H₆⁵⁺ as a ladder: a lower bound from the local energy of a combination of Slater functions

An electron moves around these fixed nuclei, with positions (x, y, z) in bohr:
  1: charge 1 at (2.4, 1.2, 0)
  2: charge 1 at (2.4, −1.2, 0)
  3: charge 1 at (0, 1.2, 0)
  4: charge 1 at (0, −1.2, 0)
  5: charge 1 at (−2.4, 1.2, 0)
  6: charge 1 at (−2.4, −1.2, 0)
E is the ground-state energy. In atomic units, without the constant repulsion between the nuclei, H = −∇²/2 + V, where V is the sum over the nuclei of −(charge)/(distance from the nucleus). Write Δ for ∇².
A variational calculation with many Gaussians gives E ≈ −2.5104 (computed). The task is to prove a lower bound without a basis set.

Terms that are alike share a coefficient, and are written as sums:
  Σ is over all the nuclei
  Σ_A is over nuclei 1, 2, 5 and 6
  Σ_B is over nuclei 3 and 4
  Σ_K is over the pairs (1, 2) and (5, 6), 2.4 apart
  Σ_L is over the pairs (1, 3), (2, 4), (5, 3) and (6, 4), 2.4 apart
  Σ_M is over the pair (3, 4), 2.4 apart
  Σ_N is over the pairs (1, 4), (2, 3), (5, 4) and (6, 3), 3.4 apart
  Σ_U is over the triples (1, 3, 4), (2, 4, 3), (5, 3, 4) and (6, 4, 3)
Inside a sum, a, b and d are the electron's distances from the first, second and third nucleus. So |∇a| = 1 and Δa = 2/a, and c = ∇a·∇b is the cosine of the angle between the directions to the two nuclei. Also r² = x² + y² + z².

For a positive function P, which may have cusps but no kink across a surface, the local energy of φ = P is
  W = Hφ/φ = V − ΔP/(2P).
For any state ψ, integration by parts gives ⟨ψ|H − W|ψ⟩ = ∫|∇ψ − ψ∇φ/φ|²/2 ≥ 0, so E ≥ inf W (Barta's inequality). If P is a linear combination of fixed functions, W ≥ a given bound is one linear constraint on the coefficients for each point, so the best bound comes from linear programs, and needs no integrals. Only a few constraints are active. Adding a multiple of f to P changes W at the rate ((V − W)f − Δf/2)/P. The sum of these rates, weighted by the active constraints' Lagrange multipliers, is the rate at which the best bound starts to change, so it gives the coefficient's sign. The exception is an f that outgrows P far away, as a negative coefficient would then make P negative. Limits are for ε → 0⁺. Where W diverges, the constraint is that its leading coefficient is not negative, and the rates are those of that coefficient. The rates use the printed coefficients. Multipliers and optimized values are only computed. The multipliers add up to 1, apart from those where W diverges, and negligible ones are left out. “Proved” means that P > 0 and W ≥ the bound were verified for all configurations by interval arithmetic on boxes, with 1/r as a coordinate far away, and with each pole bounded through its coefficient. Proved bounds are rounded down, and the gaps and their percentages come from the bounds and E as printed.

Far away, W tends to −k²/2 if P falls off as exp(−kr), so the bound can only approach E if k ≤ √(−2E) ≈ 2.24. Start with equal orbitals on all the nuclei, P = Σ(exp(−1.9a)). At a nucleus, W has a pole with coefficient 1.9/P minus the charge. For one nucleus of each kind:
  nucleus 1: P ≈ 1.023, coefficient 0.857
  nucleus 3: P ≈ 1.035, coefficient 0.836
No pole is negative, and E ≥ −3.59 is proved, which leaves a gap of 1.1 to the computed E. W is lowest at (1, 0, 0), 1.6 from nuclei 3 and 4, which is constraint (1).

Each new term comes from a scan of simple ones, with exponents and constants sized from the variational calculation. Every candidate in turn is added, with all the coefficients roughly optimized, and is set aside if that fails or makes them very large. One of the rest is picked by how close its bound comes to the computed E, with a penalty for a long formula. The other candidates shown are sampled afterwards, favouring those that gain, but leaving out any that beat it or nearly tie. Pairs of the candidates shown are tried too, though some may be skipped. A pair is kept only if it looks clearly better than those tried that include the term picked and have no tiny coefficient. The search also tries dropping a term that it added earlier. These tries are reported only when they are adopted.

Round 1. About 120 candidates are tried for a term βf, including these:
  f = Σ_L((a + b)² exp(−0.95a − 0.95b)), Δf = Σ_L((4(a + b)/a − 1.9(a + b)²/a + 4(a + b)/b − 1.9(a + b)²/b + 4(1 + c) − 7.6(1 + c)(a + b) + 1.805(1 + c)(a + b)²) exp(−0.95a − 0.95b)). It outgrows P far away, so β ≥ 0.
  f = Σ_B(exp(−1.9a)/(3 + a)), Δf = Σ_B((−3.8/(a(3 + a)) + 3.61/(3 + a) − 2/(a(3 + a)²) + 3.8/(3 + a)² + 2/(3 + a)³) exp(−1.9a)).
  f = Σ_N((a + b) exp(−0.95a − 0.95b)), Δf = Σ_N((2/a − 1.9(a + b)/a + 2/b − 1.9(a + b)/b − 3.8(1 + c) + 1.805(1 + c)(a + b)) exp(−0.95a − 0.95b)). It outgrows P far away, so β ≥ 0.
  f = r² exp(−1.9√(2 + r²)), Δf = (6 + 3.61r⁴/(2 + r²) + 1.9r⁴/((2 + r²)√(2 + r²)) − 13.3r²/√(2 + r²)) exp(−1.9√(2 + r²)). It outgrows P far away, so β ≥ 0.
  f = Σ_A(a³ exp(−1.9a)), Δf = Σ_A((12a − 15.2a² + 3.61a³) exp(−1.9a)). It outgrows P far away, so β ≥ 0.
With all the coefficients optimized again:
  f | rate at (1) | best β | bound
  Σ_L((a + b)² exp(−0.95a − 0.95b)) | 8.0 | 0.39 | −2.96
  Σ_B(exp(−1.9a)/(3 + a)) | −0.034 | −2.1 | −3.49
  Σ_N((a + b) exp(−0.95a − 0.95b)) | 2.6 | 2.2 | −2.79
  r² exp(−1.9√(2 + r²)) | 0.16 | 0.093 | −3.57
  Σ_A(a³ exp(−1.9a)) | 3.1 | 0.65 | −3.18
Keep Σ_N((a + b) exp(−0.95a − 0.95b)), so that P = Σ(exp(−1.9a)) + β Σ_N((a + b) exp(−0.95a − 0.95b)).
With β = 2, E ≥ −2.79 is proved, which leaves a gap of 0.28.
At the optimum, the active constraint is:
  (1) (0, 0.56, 0), 0.64 from nucleus 3: multiplier 1

Round 2. About 120 candidates are tried for a term γf, including these:
  f = Σ_U(exp(−0.64a − 0.64b − 0.64d)).
  f = Σ_M(exp(−0.95a − 0.95b)), Δf = Σ_M((−1.9/a − 1.9/b + 1.805(1 + c)) exp(−0.95a − 0.95b)).
  f = Σ_A(exp(−1.9a)/(3 + a)), Δf = Σ_A((−3.8/(a(3 + a)) + 3.61/(3 + a) − 2/(a(3 + a)²) + 3.8/(3 + a)² + 2/(3 + a)³) exp(−1.9a)).
  f = Σ_N((b² − a²) exp(−3b)), Δf = Σ_N((6a²/b − 18b − 9a² + 12ac + 9b²) exp(−3b)).
  f = Σ_K(b² exp(−1.9a) + a² exp(−1.9b)), Δf = Σ_K((6 − 3.8b²/a + 3.61b² − 7.6bc) exp(−1.9a) + (6 − 3.8a²/b + 3.61a² − 7.6ac) exp(−1.9b)). It outgrows P far away, so γ ≥ 0.
  f = Σ_A(exp(−1.9a)/(1 + a)), Δf = Σ_A((−3.8/(a(1 + a)) + 3.61/(1 + a) − 2/(a(1 + a)²) + 3.8/(1 + a)² + 2/(1 + a)³) exp(−1.9a)).
With all the coefficients optimized again:
  f | rate at (1) | best γ | bound
  Σ_U(exp(−0.64a − 0.64b − 0.64d)) | 0.078 | 2.7 | −2.709
  Σ_M(exp(−0.95a − 0.95b)) | 0.11 | 0.53 | −2.737
  Σ_A(exp(−1.9a)/(3 + a)) | −0.0087 | −1.6 | −2.773
  Σ_N((b² − a²) exp(−3b)) | 5.4 | 0.010 | −2.735
  Σ_K(b² exp(−1.9a) + a² exp(−1.9b)) | −0.26 | no gain (meaning under about 1% of what is left to gain)
  Σ_A(exp(−1.9a)/(1 + a)) | −0.015 | −0.34 | −2.781
Keep Σ_U(exp(−0.64a − 0.64b − 0.64d)), so that P = Σ(exp(−1.9a)) + β Σ_N((a + b) exp(−0.95a − 0.95b)) + γ Σ_U(exp(−0.64a − 0.64b − 0.64d)).
With γ = 2 and β = 2, E ≥ −2.712 is proved, which leaves a gap of 0.20.
At the optimum, the active constraint is:
  (1) (0.7, 1.6, 0), 0.81 from nucleus 3: multiplier 1

Round 3. So far k = 1.9. Try other values in P = Σ(exp(−ka)) + β Σ_N((a + b) exp(−0.5ka − 0.5kb)) + γ Σ_U(exp(−ka/3 − kb/3 − kd/3)), with k/3 rounded up to two digits, optimizing the coefficients for each:
  k = 1.6: −2.697
  k = 1.7: −2.679
  k = 1.9: −2.710
  k = 2.1: −2.784
  k = 2.2: −2.856
Keep k = 1.7, so that P = Σ(exp(−1.7a)) + β Σ_N((a + b) exp(−0.85a − 0.85b)) + γ Σ_U(exp(−0.57a − 0.57b − 0.57d)).
With γ = 3 and β = 0.66, E ≥ −2.681 is proved, which leaves a gap of 0.17.
At the optimum, the active constraints are:
  (1) (0.6, 1.2, 0), 0.60 from nucleus 3: multiplier 0.64
  (2) (2.2, 0, 0), 1.2 from nuclei 1 and 2: multiplier 0.36

Round 4. About 120 candidates are tried for a term δf, including these:
  f = Σ_N(exp(−0.85a − 1.7b)), Δf = Σ_N((−1.7/a − 3.4/b + 0.7225(5 + 4c)) exp(−0.85a − 1.7b)).
  f = Σ_L(ab exp(−0.85a − 0.85b)), Δf = Σ_L((2a/b + 2b/a − 1.7a(2 + c) − 1.7b(2 + c) + 2c + 1.445ab(1 + c)) exp(−0.85a − 0.85b)). It outgrows P far away, so δ ≥ 0.
  f = Σ_N((a − b) exp(−1.7a)), Δf = Σ_N((2/a − 3.4(a − b)/a − 2/b + 3.4(c − 1) + 2.89(a − b)) exp(−1.7a)).
  f = Σ_K((a − b) exp(−1.7a) + (b − a) exp(−1.7b)), Δf = Σ_K((2/a − 3.4(a − b)/a − 2/b + 3.4(c − 1) + 2.89(a − b)) exp(−1.7a) + (−2/a + 2/b − 3.4(b − a)/b + 3.4(c − 1) + 2.89(b − a)) exp(−1.7b)).
With all the coefficients optimized again:
  f | rates at (1), (2) | weighted sum | best δ | bound
  Σ_N(exp(−0.85a − 1.7b)) | 0.017, 0.0024 | 0.012 | 1.1 | −2.674
  Σ_L(ab exp(−0.85a − 0.85b)) | −0.27, 0.096 | −0.14 | no gain
  Σ_N((a − b) exp(−1.7a)) | 0.11, 0.94 | 0.41 | 0.16 | −2.624
  Σ_K((a − b) exp(−1.7a) + (b − a) exp(−1.7b)) | 0.087, 1.2 | 0.49 | 0.19 | −2.634
Keep Σ_N((a − b) exp(−1.7a)), so that P = Σ(exp(−1.7a)) + β Σ_N((a + b) exp(−0.85a − 0.85b)) + γ Σ_U(exp(−0.57a − 0.57b − 0.57d)) + δ Σ_N((a − b) exp(−1.7a)).
With δ = 0.16, γ = 4 and β = 0, E ≥ −2.625 is proved, which leaves a gap of 0.11.
At the optimum, the active constraints are:
  (1) (0.8, 1.6, 0), 0.89 from nucleus 3: multiplier 0.992
  (2) (2.51, 1.32, 0), 0.16 from nucleus 1: multiplier 0.008

Round 5. The term Σ_N((a + b) exp(−0.85a − 0.85b)) now adds little, as the others alone can reach −2.624.
Drop it, so that P = Σ(exp(−1.7a)) + γ Σ_U(exp(−0.57a − 0.57b − 0.57d)) + δ Σ_N((a − b) exp(−1.7a)).
With δ = 0.16 and γ = 4, E ≥ −2.625 is proved, which leaves a gap of 0.11.
At the optimum, the active constraints are:
  (1) (0.8, 1.6, 0), 0.89 from nucleus 3: multiplier 0.992
  (2) (2.51, 1.32, 0), 0.16 from nucleus 1: multiplier 0.008

Round 6. About 120 candidates are tried for a term βf, including these:
  f = Σ_K(b² exp(−1.7a) + a² exp(−1.7b)), Δf = Σ_K((6 − 3.4b²/a + 2.89b² − 6.8bc) exp(−1.7a) + (6 − 3.4a²/b + 2.89a² − 6.8ac) exp(−1.7b)). It outgrows P far away, so β ≥ 0.
  f = Σ_K((a − b)² exp(−0.85a − 0.85b)), Δf = Σ_K((4(a − b)/a − 1.7(a − b)²/a − 4(a − b)/b − 1.7(a − b)²/b + 4(1 − c) + 1.445(1 + c)(a − b)²) exp(−0.85a − 0.85b)).
  f = Σ_L((b − a) exp(−1.7b)), Δf = Σ_L((−2/a + 2/b − 3.4(b − a)/b + 3.4(c − 1) + 2.89(b − a)) exp(−1.7b)).
  f = exp(−3√(5 + r²)), Δf = (9r²/(5 + r²) + 3r²/((5 + r²)√(5 + r²)) − 9/√(5 + r²)) exp(−3√(5 + r²)).
  f = Σ_M(exp(−1.7a − 0.85b) + exp(−0.85a − 1.7b)), Δf = Σ_M((−3.4/a − 1.7/b + 0.7225(5 + 4c)) exp(−1.7a − 0.85b) + (−1.7/a − 3.4/b + 0.7225(5 + 4c)) exp(−0.85a − 1.7b)).
With all the coefficients optimized again:
  f | rates at (1), (2) | weighted sum | best β | bound
  Σ_K(b² exp(−1.7a) + a² exp(−1.7b)) | −0.37, 41 | −0.039 | no gain
  Σ_K((a − b)² exp(−0.85a − 0.85b)) | −0.041, 4.3 | −0.0063 | no gain
  Σ_L((b − a) exp(−1.7b)) | 0.46, 0.19 | 0.46 | 0.076 | −2.598
  exp(−3√(5 + r²)) | −0.00020, −0.00025 | −0.00020 | −100 | −2.604
  Σ_M(exp(−1.7a − 0.85b) + exp(−0.85a − 1.7b)) | −0.033, −0.012 | −0.033 | −0.70 | −2.600
Keep Σ_L((b − a) exp(−1.7b)), so that P = Σ(exp(−1.7a)) + γ Σ_U(exp(−0.57a − 0.57b − 0.57d)) + δ Σ_N((a − b) exp(−1.7a)) + β Σ_L((b − a) exp(−1.7b)).
With β = 0.08, δ = 0.17 and γ = 2, E ≥ −2.599 is proved, which leaves a gap of 0.089.

Round 7. About 110 candidates are tried for a term ηf, including these:
  f = Σ_L(a exp(−1.7b)), Δf = Σ_L((2/a − 3.4a/b + 2.89a − 3.4c) exp(−1.7b)). It outgrows P far away, so η ≥ 0.
  f = Σ_L(ab exp(−1.5a − 1.5b)), Δf = Σ_L((2a/b + 2b/a − 6a − 6b + 2c + 4.5ab − 3ac − 3bc + 4.5abc) exp(−1.5a − 1.5b)).
  f = Σ_A(a² exp(−1.7a)), Δf = Σ_A((6 − 10.2a + 2.89a²) exp(−1.7a)). It outgrows P far away, so η ≥ 0.
  f = Σ_K(exp(−0.85a − 0.85b)/(a + b)), Δf = Σ_K((−1.7/(a(a + b)) − 1.7/(b(a + b)) + 1.445(1 + c)/(a + b) − 2/(a(a + b)²) − 2/(b(a + b)²) + 3.4(1 + c)/(a + b)² + 4(1 + c)/(a + b)³) exp(−0.85a − 0.85b)).
  f = y² exp(−3√(5 + r²)), Δf = (2 + 9r²y²/(5 + r²) + 3r²y²/((5 + r²)√(5 + r²)) − 21y²/√(5 + r²)) exp(−3√(5 + r²)).
  f = Σ_L((a² − b²) exp(−3a)), Δf = Σ_L((−18a + 6b²/a + 9a² − 9b² + 12bc) exp(−3a)).
  f = Σ_L(a² exp(−1.7b)), Δf = Σ_L((6 − 3.4a²/b + 2.89a² − 6.8ac) exp(−1.7b)). It outgrows P far away, so η ≥ 0.
With all the coefficients optimized again:
  f | best η | bound
  Σ_L(a exp(−1.7b)) | 0.047 | −2.579
  Σ_L(ab exp(−1.5a − 1.5b)) | 0.76 | −2.591
  Σ_A(a² exp(−1.7a)) | no gain
  Σ_K(exp(−0.85a − 0.85b)/(a + b)) | −0.14 | −2.597
  y² exp(−3√(5 + r²)) | 21 | −2.577
  Σ_L((a² − b²) exp(−3a)) | −0.024 | −2.596
  Σ_L(a² exp(−1.7b)) | 0.019 | −2.591
Keep y² exp(−3√(5 + r²)), so that P = Σ(exp(−1.7a)) + γ Σ_U(exp(−0.57a − 0.57b − 0.57d)) + δ Σ_N((a − b) exp(−1.7a)) + β Σ_L((b − a) exp(−1.7b)) + ηy² exp(−3√(5 + r²)).
With η = 20, β = 0.07, δ = 0.172 and γ = 2.4, E ≥ −2.577 is proved, which leaves a gap of 0.067.
At the optimum, the active constraints are:
  (1) (0, 1.08, 0.65), 0.66 from nucleus 3: multiplier 0.42
  (2) (2.2, 0, 0), 1.2 from nuclei 1 and 2: multiplier 0.29
  (3) (0, 0, 1), 1.6 from nuclei 3 and 4: multiplier 0.26
  (4) (2.6, 1.4, 0), 0.28 from nucleus 1: multiplier 0.03

Round 8. About 110 candidates are tried for a term ζf, including these:
  f = Σ_N(exp(−1.7b)/(1 + a)), Δf = Σ_N((−3.4/(b(1 + a)) + 2.89/(1 + a) − 2/(a(1 + a)²) + 3.4c/(1 + a)² + 2/(1 + a)³) exp(−1.7b)).
  f = Σ_M(ab exp(−1.5a − 1.5b)), Δf = Σ_M((2a/b + 2b/a − 6a − 6b + 2c + 4.5ab − 3ac − 3bc + 4.5abc) exp(−1.5a − 1.5b)).
  f = Σ_K((a − b)² exp(−0.85a − 0.85b)).
One more from the sample is left out, because its weighted sum of rates is unreliable.
With all the coefficients optimized again:
  f | rates at (1), (2), (3), (4) | weighted sum | best ζ | bound
  Σ_N(exp(−1.7b)/(1 + a)) | 0.0611, −0.0301, −0.0606, −0.0597 | −0.00061 | no gain
  Σ_M(ab exp(−1.5a − 1.5b)) | 0.0087, −0.010, 0.039, −0.0084 | 0.011 | 0.37 | −2.574
  Σ_K((a − b)² exp(−0.85a − 0.85b)) | −0.032, −1.3, −0.023, 2.9 | −0.31 | −0.24 | −2.565
Keep Σ_K((a − b)² exp(−0.85a − 0.85b)), so that P = Σ(exp(−1.7a)) + γ Σ_U(exp(−0.57a − 0.57b − 0.57d)) + δ Σ_N((a − b) exp(−1.7a)) + β Σ_L((b − a) exp(−1.7b)) + ηy² exp(−3√(5 + r²)) + ζ Σ_K((a − b)² exp(−0.85a − 0.85b)).
With ζ = −0.24, η = 50, β = 0.04, δ = 0.11 and γ = 3.42, E ≥ −2.568 is proved, which leaves a gap of 0.058.

Round 9. About 110 candidates are tried for a term κf, including these:
  f = Σ_K(exp(−1.7a − 0.85b) + exp(−0.85a − 1.7b)), Δf = Σ_K((−3.4/a − 1.7/b + 0.7225(5 + 4c)) exp(−1.7a − 0.85b) + (−1.7/a − 3.4/b + 0.7225(5 + 4c)) exp(−0.85a − 1.7b)).
  f = Σ_M(exp(−1.5a − 1.5b)), Δf = Σ_M((−3/a − 3/b + 4.5 + 4.5c) exp(−1.5a − 1.5b)).
  f = Σ_A(exp(−1.7a)), Δf = Σ_A((2.89 − 3.4/a) exp(−1.7a)).
  f = Σ_L(a² exp(−1.7b)). It outgrows P far away, so κ ≥ 0.
  f = Σ_M(b exp(−1.7a) + a exp(−1.7b)), Δf = Σ_M((2/b − 3.4b/a + 2.89b − 3.4c) exp(−1.7a) + (2/a − 3.4a/b + 2.89a − 3.4c) exp(−1.7b)). It outgrows P far away, so κ ≥ 0.
  f = Σ_K((a + b) exp(−0.85a − 0.85b)), Δf = Σ_K((2/a − 1.7(a + b)/a + 2/b − 1.7(a + b)/b − 3.4(1 + c) + 1.445(1 + c)(a + b)) exp(−0.85a − 0.85b)). It outgrows P far away, so κ ≥ 0.
With all the coefficients optimized again:
  f | best κ | bound
  Σ_K(exp(−1.7a − 0.85b) + exp(−0.85a − 1.7b)) | −0.19 | −2.564
  Σ_M(exp(−1.5a − 1.5b)) | −1.6 | −2.558
  Σ_A(exp(−1.7a)) | −0.40 | −2.549
  Σ_L(a² exp(−1.7b)) | 0.031 | −2.558
  Σ_M(b exp(−1.7a) + a exp(−1.7b)) | 0.063 | −2.558
  Σ_K((a + b) exp(−0.85a − 0.85b)) | no gain
Keep Σ_A(exp(−1.7a)), so that P = Σ(exp(−1.7a)) + γ Σ_U(exp(−0.57a − 0.57b − 0.57d)) + δ Σ_N((a − b) exp(−1.7a)) + β Σ_L((b − a) exp(−1.7b)) + ηy² exp(−3√(5 + r²)) + ζ Σ_K((a − b)² exp(−0.85a − 0.85b)) + κ Σ_A(exp(−1.7a)).
With κ = −0.4, ζ = −0.09, η = 15, β = 0.085, δ = 0.078 and γ = 2.22, E ≥ −2.55 is proved, which leaves a gap of 0.040.

In all, P = Σ(exp(−1.7a)) + 2.22 Σ_U(exp(−0.57a − 0.57b − 0.57d)) + 0.078 Σ_N((a − b) exp(−1.7a)) + 0.085 Σ_L((b − a) exp(−1.7b)) + 15y² exp(−3√(5 + r²)) − 0.09 Σ_K((a − b)² exp(−0.85a − 0.85b)) − 0.4 Σ_A(exp(−1.7a))
gives E ≥ −2.55. The gap is 1.6% of the binding energy, −E.